Two-electron density-matrix bounds for H₂NBH with B–H1 at 2 Å, (7e, 7o)

The model geometry is planar Cs, with these bond lengths in Å: B–N 1.38; B–H1 1.20; N–H2 1.01; N–H3 1.01. Angles: H2–N–B 123°, H3–N–B 123°, H1–B–N 124°. Dihedral: H2–N–B–H1 0°. From there B–H1 is set to 2 Å, the pieces moving rigidly. H is the Coulomb Hamiltonian of 7 electrons in the 7 natural orbitals of a ²A′ CASSCF/cc-pVDZ solution, with 4 inner orbitals (4 a′) kept full. This finite model is defined by its integrals in double precision, and its lower bounds say nothing about the continuum.

Orbitals (Cs labels; main atomic weights):
1 (a′): σ(N–H3); N 2p 50%, H3 1s 36%
2 (a″): π(B–N); N 2p 81%, B 2p 18%
3 (a′): σ(B–H1); H1 1s 46%, B 2s 29%
4 (a′): mixed; B 2p 51%, B 2s 28%
5 (a′): σ*(B–H1); B 2p 53%, H1 1s 36%
6 (a″): π*(B–N); B 2p 55%, N 2p 16%, non-valence 29%
7 (a′): σ*(N–H3); H3 1s 58%, N 2p 24%

The determinant Φ with occupations |2221000⟩ and unpaired spins up lies at −80.7550 hartree. E is H's lowest doublet eigenvalue, in millihartree (mEh) from there, and −E will be called the correlation energy. How closely does each positivity condition bound E, and what does it forbid?

Energy bounds are rounded outwards (lower ones down, upper ones up). The gaps and percentages that follow come from the printed numbers, and are rounded down where marked ≥.

⟨H⟩ is linear in the one- and two-electron density matrices (the moments), so its minimum under conditions that every state obeys is a lower bound, here certified in interval arithmetic. The minimizing moments are called the optimum. With annihilators a, occupations n = a†a and their total N, ⟨B†B⟩ ≥ 0 for any linear combination B of monomials aa (D), a†a† (Q) or a†a (G). For aaa (T1) or a†aa (T2), the three-electron terms cancel in ⟨B†B + BB†⟩ ≥ 0. With S_z = S = 1/2, the sum rules are ⟨X(N↑ − 4)⟩ = ⟨X(N↓ − 3)⟩ = ⟨XS₊⟩ = 0 for X = 1 or a†a. They fix 6 ↑↑, 12 ↑↓ and 3 ↓↓ electron pairs, and 3, 12 and 6 hole pairs. The 923 distinct moments fill blocks of these sizes.
operators | A′ | A″
D, Q, ΔS_z = 0 | 29 | 20
D, Q, ΔS_z = ±1 | 11 | 10
G, ΔS_z = 0 | 58 | 40
G, ΔS_z = ±1 | 29 | 20
T1, ΔS_z = ±1/2 | 75 | 72
T1, ΔS_z = ±3/2 | 15 | 20
T2, ΔS_z = ±1/2 | 260 | 230
T2, ΔS_z = ±3/2 | 75 | 72

H couples Φ by V = 109 mEh to a function with occupations |2201200⟩ that lies Δ = 680 above it, so those two alone reach about Δ/2 − √(V² + Δ²/4) = −17. Full CI (404 ²A′ functions) gives a state Ψ with the leading weights |2221000⟩ 0.910, |2201200⟩ 0.029, |2211100⟩ 0.021, |2202100⟩ 0.0092, |2021020⟩ 0.0091, |0221002⟩ 0.0065 and occupations 1.980, 1.974, 1.893, 1.003, 0.104, 0.026, 0.020. Ψ proves E ≤ −82.8835 and is numerically exact, so a lower bound's gap to that is its own slack. Among cheaper upper bounds, CISD (89 functions) gives −78.8, CISDT (239 functions) gives −80.0 and CISDTQ (361 functions) gives −82.840, with excitations counted by orbital occupations.

In the ladder, Pauli caps each spin orbital at one electron. An eigenvalue is the least value of a condition's mean square over B with coefficients of norm 1, and the last column has those below −10⁻⁵ of the next two conditions, at each optimum.
conditions | E ≥ | gap | gap over −E | seconds | eigenvalues
D | −3564 | 3481.1165 | 4200% | 0.5 | Q −2.5, G −8.9
D+Pauli | −2566 | 2483.1165 | 2996% | 1 | Q −1.0, G −4.6
DQ | −229.6 | 146.7165 | 177% | 0.3 | G −1.0, T1 −0.36
DG | −89.21 | 6.3265 | 7.6% | 0.6 | Q −0.022, T1 −0.022
DQG | −87.44 | 4.5565 | 5.5% | 0.6 | T1 −0.0059, T2 −0.0096
DQG+T1 | −83.751 | 0.8675 | 1.0% | 1.9 | T2 −0.0021
DQG+T2 | −82.9972 | 0.1137 | 0.14% | 10 | –
DQG+T1+T2 | −82.9970 | 0.1135 | 0.14% | 14 | –

D alone lets orbital 3 [σ(B–H1)] hold 3.40 electrons, and Pauli closes 29% of the D gap.

The D+Pauli optimum violates Q, for example on orbital 3 [σ(B–H1)]. For B = a†₃↑a†₃↓, B†B = (1−n₃↑)(1−n₃↓) = 1 − n₃↑ − n₃↓ + n₃↑n₃↓ has the mean 0.039 in Ψ, but −0.972 in that optimum. In all, Q closes 94% of the D+Pauli gap. Imposing this inequality alone gives E ≥ −2245, or 14% of the gain from Q.

The DQ optimum violates G, for example on orbitals 1 [σ(N–H3)], 3 [σ(B–H1)], 5 [σ*(B–H1)] and 7 [σ*(N–H3)]. Take B₁ = a†₁↓a₃↑ and B₂ = a†₇↓a₅↑.
rounded mean of | Ψ | DQ
B₁†B₁ = (1−n₁↓)n₃↑ = n₃↑ − n₁↓n₃↑ | 0.010 | −0.021
B₂†B₂ = n₅↑(1−n₇↓) = n₅↑ − n₅↑n₇↓ | 0.064 | −0.029
B₁†B₂ = a†₃↑a₁↓a†₇↓a₅↑ = a†₃↑a†₇↓a₅↑a₁↓ | 0.001 | −0.223
The last column's −0.029 for B₂ is already impossible, and the cross term makes it worse. For B = B₁ + B₂, ⟨B†B⟩ = −0.021 − 0.029 − 2×0.223 = −0.496, against 0.076 in Ψ. In all, G closes 97% of the DQ gap. Imposing this 2×2 block alone gives E ≥ −227.1, or 1.8% of the gain from G. All of G on these 4 orbitals gives E ≥ −186.5, or 30% of that gain.

The DG optimum violates Q, for example on orbitals 1 [σ(N–H3)], 3 [σ(B–H1)] and 5 [σ*(B–H1)]. Take B₁ = a†₁↑a†₁↓ and B₂ = a†₃↓a†₅↑.
rounded mean of | Ψ | DG
B₁†B₁ = (1−n₁↑)(1−n₁↓) = 1 − n₁↑ − n₁↓ + n₁↑n₁↓ | 0.0073 | 0.0076
B₂†B₂ = (1−n₃↓)(1−n₅↑) = 1 − n₃↓ − n₅↑ + n₃↓n₅↑ | 0.0046 | 0.0054
B₁†B₂ = a₁↓a₁↑a†₃↓a†₅↑ = a†₃↓a†₅↑a₁↓a₁↑ | −0.0003 | 0.0102
In the last column the cross term's size exceeds the Cauchy–Schwarz limit √(0.0076×0.0054) = 0.0064. For B = B₁ − B₂, ⟨B†B⟩ = 0.0076 + 0.0054 − 2×0.0102 = −0.0074, against 0.0125 in Ψ. In all, Q closes 28% of the DG gap. Imposing this 2×2 block alone gains next to nothing. All of Q on these 3 orbitals gives E ≥ −89.17, or 2.3% of the gain from Q.

The DQG optimum violates T1, for example on orbitals 1 [σ(N–H3)], 2 [π(B–N)], 6 [π*(B–N)] and 7 [σ*(N–H3)]. Take B₁ = a₆↓a₁↓a₁↑ and B₂ = a₇↑a₂↓a₁↓ (braces are anticommutators).
rounded mean of | Ψ | DQG
{B₁†, B₁} = n₁↑n₁↓n₆↓ + (1−n₁↑)(1−n₁↓)(1−n₆↓) = 1 − n₁↑ − n₁↓ − n₆↓ + n₁↑n₁↓ + n₁↑n₆↓ + n₁↓n₆↓ | 0.0171 | 0.0175
{B₂†, B₂} = n₁↓n₂↓n₇↑ + (1−n₁↓)(1−n₂↓)(1−n₇↑) | 0.0015 | −0.0003
{B₁†, B₂} = −[n₁↓ + (1−n₁↓)]a†₁↑a†₆↓a₇↑a₂↓ = −a†₁↑a†₆↓a₇↑a₂↓ | 0.0046 | 0.0046
The last column's −0.0003 for B₂ is already impossible, and the cross term makes it worse. For B = B₁ − 3B₂, ⟨B†B + BB†⟩ = 0.0175 − 9×0.0003 − 6×0.0046 = −0.0128, against 0.0030 in Ψ. In all, T1 closes 81% of the DQG gap. Imposing this 2×2 block alone gains next to nothing. All of T1 on these 4 orbitals gives E ≥ −86.38, or 29% of the gain from T1.

The DQG optimum violates T2, for example on orbitals 1 [σ(N–H3)], 2 [π(B–N)], 6 [π*(B–N)] and 7 [σ*(N–H3)]. Take B₁ = a†₁↓a₂↑a₁↑ and B₂ = a†₆↓a₇↑a₁↑.
rounded mean of | Ψ | DQG
{B₁†, B₁} = n₁↑(1−n₁↓)n₂↑ + (1−n₁↑)n₁↓(1−n₂↑) = n₁↓ − n₁↑n₁↓ + n₁↑n₂↑ − n₁↓n₂↑ | 0.0016 | 0.0002
{B₂†, B₂} = n₁↑(1−n₆↓)n₇↑ + (1−n₁↑)n₆↓(1−n₇↑) | 0.0003 | −0.0005
{B₁†, B₂} = [n₁↑ + (1−n₁↑)]a†₂↑a†₆↓a₇↑a₁↓ = a†₂↑a†₆↓a₇↑a₁↓ | 0.0005 | 0.0017
The last column's −0.0005 for B₂ is already impossible, and the cross term makes it worse. For B = B₁ − B₂, ⟨B†B + BB†⟩ = 0.0002 − 0.0005 − 2×0.0017 = −0.0037, against 0.0009 in Ψ. In all, T2 closes 98% of the DQG gap. Imposing this 2×2 block alone gives E ≥ −87.40, or 0.9% of the gain from T2. All of T2 on these 4 orbitals gives E ≥ −86.37, or 24% of that gain.

The DQG+T1 optimum violates T2, for example on orbitals 1 [σ(N–H3)], 2 [π(B–N)], 3 [σ(B–H1)], 4 [mixed], 5 [σ*(B–H1)], 6 [π*(B–N)] and 7 [σ*(N–H3)]. Take B₁ = a†₄↑a₆↓a₄↓, B₂ = a†₅↑a₆↓a₃↓, B₃ = a†₇↑a₆↓a₁↓ and B₄ = a†₆↑a₆↓a₂↓.
rounded mean of | Ψ | DQG+T1
{B₁†, B₁} = (1−n₄↑)n₄↓n₆↓ + n₄↑(1−n₄↓)(1−n₆↓) = n₄↑ − n₄↑n₄↓ − n₄↑n₆↓ + n₄↓n₆↓ | 0.95546 | 0.95565
{B₂†, B₂} = n₃↓(1−n₅↑)n₆↓ + (1−n₃↓)n₅↑(1−n₆↓) | 0.07064 | 0.06937
{B₃†, B₃} = n₁↓n₆↓(1−n₇↑) + (1−n₁↓)(1−n₆↓)n₇↑ | 0.01719 | 0.01746
{B₄†, B₄} = n₂↓(1−n₆↑)n₆↓ + (1−n₂↓)n₆↑(1−n₆↓) | 0.00092 | 0.00086
{B₁†, B₂} = −[n₆↓ + (1−n₆↓)]a†₄↓a†₅↑a₄↑a₃↓ = −a†₄↓a†₅↑a₄↑a₃↓ | −0.11521 | −0.11591
{B₁†, B₃} = −[n₆↓ + (1−n₆↓)]a†₄↓a†₇↑a₄↑a₁↓ = −a†₄↓a†₇↑a₄↑a₁↓ | −0.00027 | −0.00086
{B₁†, B₄} = −[n₆↓ + (1−n₆↓)]a†₄↓a†₆↑a₄↑a₂↓ = −a†₄↓a†₆↑a₄↑a₂↓ | 0.01468 | 0.01610
{B₂†, B₃} = −[n₆↓ + (1−n₆↓)]a†₃↓a†₇↑a₅↑a₁↓ = −a†₃↓a†₇↑a₅↑a₁↓ | 0.00089 | 0.00142
{B₂†, B₄} = −[n₆↓ + (1−n₆↓)]a†₃↓a†₆↑a₅↑a₂↓ = −a†₃↓a†₆↑a₅↑a₂↓ | 0.00096 | 0.00115
{B₃†, B₄} = −[n₆↓ + (1−n₆↓)]a†₁↓a†₆↑a₇↑a₂↓ = −a†₁↓a†₆↑a₇↑a₂↓ | 0.00290 | 0.00332
For B = B₁ + 2B₂ + 6B₃ − 31B₄, the last column gives ⟨B†B + BB†⟩ = 0.95565 + 4×0.06937 + 36×0.01746 + 961×0.00086 − 4×0.11591 − 12×0.00086 − 62×0.01610 + 24×0.00142 − 124×0.00115 − 372×0.00332 = −0.12757, against 0.19026 in Ψ. In all, T2 closes 87% of the DQG+T1 gap. Imposing this 4×4 block alone gives E ≥ −83.734, or 2.3% of the gain from T2.

The optima's moments, here and above, are uncertified. In this selection, n with no arrow counts both spins, and S is an orbital's spin.
rounded mean of | Ψ | DQG+T1+T2 | DQG+T1 | DQG | DQ
n₁ | 1.980 | 1.980 | 1.979 | 1.978 | 1.477
n₂ | 1.974 | 1.974 | 1.973 | 1.969 | 1.618
n₃ | 1.893 | 1.893 | 1.892 | 1.889 | 1.367
n₄ | 1.003 | 1.003 | 1.003 | 1.003 | 1.072
n₅ | 0.104 | 0.104 | 0.105 | 0.109 | 0.600
n₆ | 0.026 | 0.027 | 0.027 | 0.030 | 0.322
n₇ | 0.020 | 0.020 | 0.021 | 0.022 | 0.545
a†₅↑a†₅↓a₃↓a₃↑ | −0.165 | −0.165 | −0.165 | −0.167 | −0.061
a†₆↑a†₆↓a₂↓a₂↑ | −0.099 | −0.099 | −0.100 | −0.102 | −0.212
a†₇↑a†₇↓a₁↓a₁↑ | −0.084 | −0.084 | −0.085 | −0.088 | −0.076
S₃·S₄ | −0.011 | −0.011 | −0.011 | −0.013 | −0.022
S₄·S₅ | −0.011 | −0.011 | −0.011 | −0.013 | 0.008

So −82.9970 ≤ E ≤ −82.8835. CISD provably holds at least 78.8/87.44 ≥ 90.1% of the correlation energy by DQG, and 78.8/82.9970 ≥ 94.9% by DQG+T1+T2.